Two bosons on a ring with a sideways force

Two bosons (ħ = m = 1) move in the continuum on a ring of circumference 16, with −8 ≤ x ≤ 8, in the potential v(x) = −2 cos(πx/8). They have the Rydberg-dressed repulsion w(r) = 0.5/[1 + (r/2)⁶] along the chord r = (16/π)|sin(πΔx/16)|. E is the lowest level without flux. What does a flux Φ of half a quantum do?

Bounds, including those on w and one-particle levels, are rounded outwards (lower ones down, upper ones up). Gaps come from the printed numbers.

The lowest one-particle levels are:
Φ | orbital | free wavenumber | energy to first order in v | certified at least
0 | 1 | 0 | 0 + 0 | −1.728
0 | 2, 3 | ±(1/8)π | 0.077 + 0 ± 0 | −1.192, −0.678
½ | 1, 2 | ±(1/16)π | 0.019 + 0 ± 1.000 | −1.728, −1.192
Dropping w gives E ≥ −2 × 1.728 = −3.456, and w ≥ w(16/π) ≥ 0.001 raises that to −3.455.

A preliminary trial state gives E ≤ −3.04. Bazley's inequality w ≥ P[P(w + c)⁻¹P]⁻¹P − c holds for any projection P and shift c > 0. If P keeps the orbital products with energy under the cutoff −3.04 + c, all others stay at or above −3.04, and a finite matrix gives the bound. For the orbitals (1,1) alone, ⟨w⟩ ≈ 0.424 would become 1/1.1128 − 0.5 ≈ 0.399 at c = 0.5. The cutoff −2.54 keeps (1,1) and (1,2), where 1/(w + 0.5) ≈ [[1.113, 0], [0, 1.119]]. From unrounded entries and orbital energies, H becomes [[−3.056, 0], [0, −2.525]], which gives −3.056. The best trial state's main configurations in the first eight orbitals have these uncertified weights.
orbitals | energy | in that matrix's lowest state | in the best trial state
(1,1) | −2 × 1.728 = −3.456 | 1.0000 | 0.9776
(1,3) | −1.728 − 0.678 = −2.406 | left out | 0.0115
(2,2) | −2 × 1.192 = −2.384 | left out | 0.0108
all others | – | under 0.0005 | 0.0001

Rayleigh–Ritz gives upper bounds, and gaps are relative to w's effect, 0.406.
c | cutoff | states | lower | upper | gap | time
0.5 | −2.54 | 2 | −3.056 | −3.030 | 6.4% | 20 ms
1.5 | −1.54 | 6 | −3.05003 | −3.04905 | 0.24% | 30 ms
3 | −0.04 | 18 | −3.04966 | −3.04927 | 0.096% | 20 ms
5 | 1.96 | 46 | −3.04955 | −3.04942 | 0.032% | 30 ms
10 | 6.96 | 149 | −3.0495224 | −3.0495181 | 0.0011% | 50 ms
So −3.0495224 ≤ E ≤ −3.0495181. The trial state has ⟨w⟩ ≈ 0.381 and largest natural occupations 1.978, 0.022, under 0.001, under 0.001.

The same method encloses the other state.
state | bound without w | main orbitals and weight | lower | upper | minus E
lowest level at Φ = ½ | −3.456 | (1,1), 98% | −3.0495224 | −3.0495180 | [−0.0000043, 0.0000044]
These enclosures do not resolve the ground state's shift, though the diamagnetic inequality says that it cannot be negative.

Other repulsions give:
w | ground state at Φ = 0 | at Φ = ½ | shift
0.05/[1 + (r/2)⁶] | [−3.41222, −3.41221] | [−3.41222, −3.41221] | [−0.00001, 0.00001]
0.125/[1 + (r/2)⁶] | [−3.34946, −3.34945] | [−3.34946, −3.34945] | [−0.00001, 0.00001]
0.25/[1 + (r/2)⁶] | [−3.24666, −3.24665] | [−3.24666, −3.24665] | [−0.00001, 0.00001]
0.75/[1 + (r/2)⁶] | [−2.86762, −2.86761] | [−2.86762, −2.86761] | [−0.00001, 0.00001]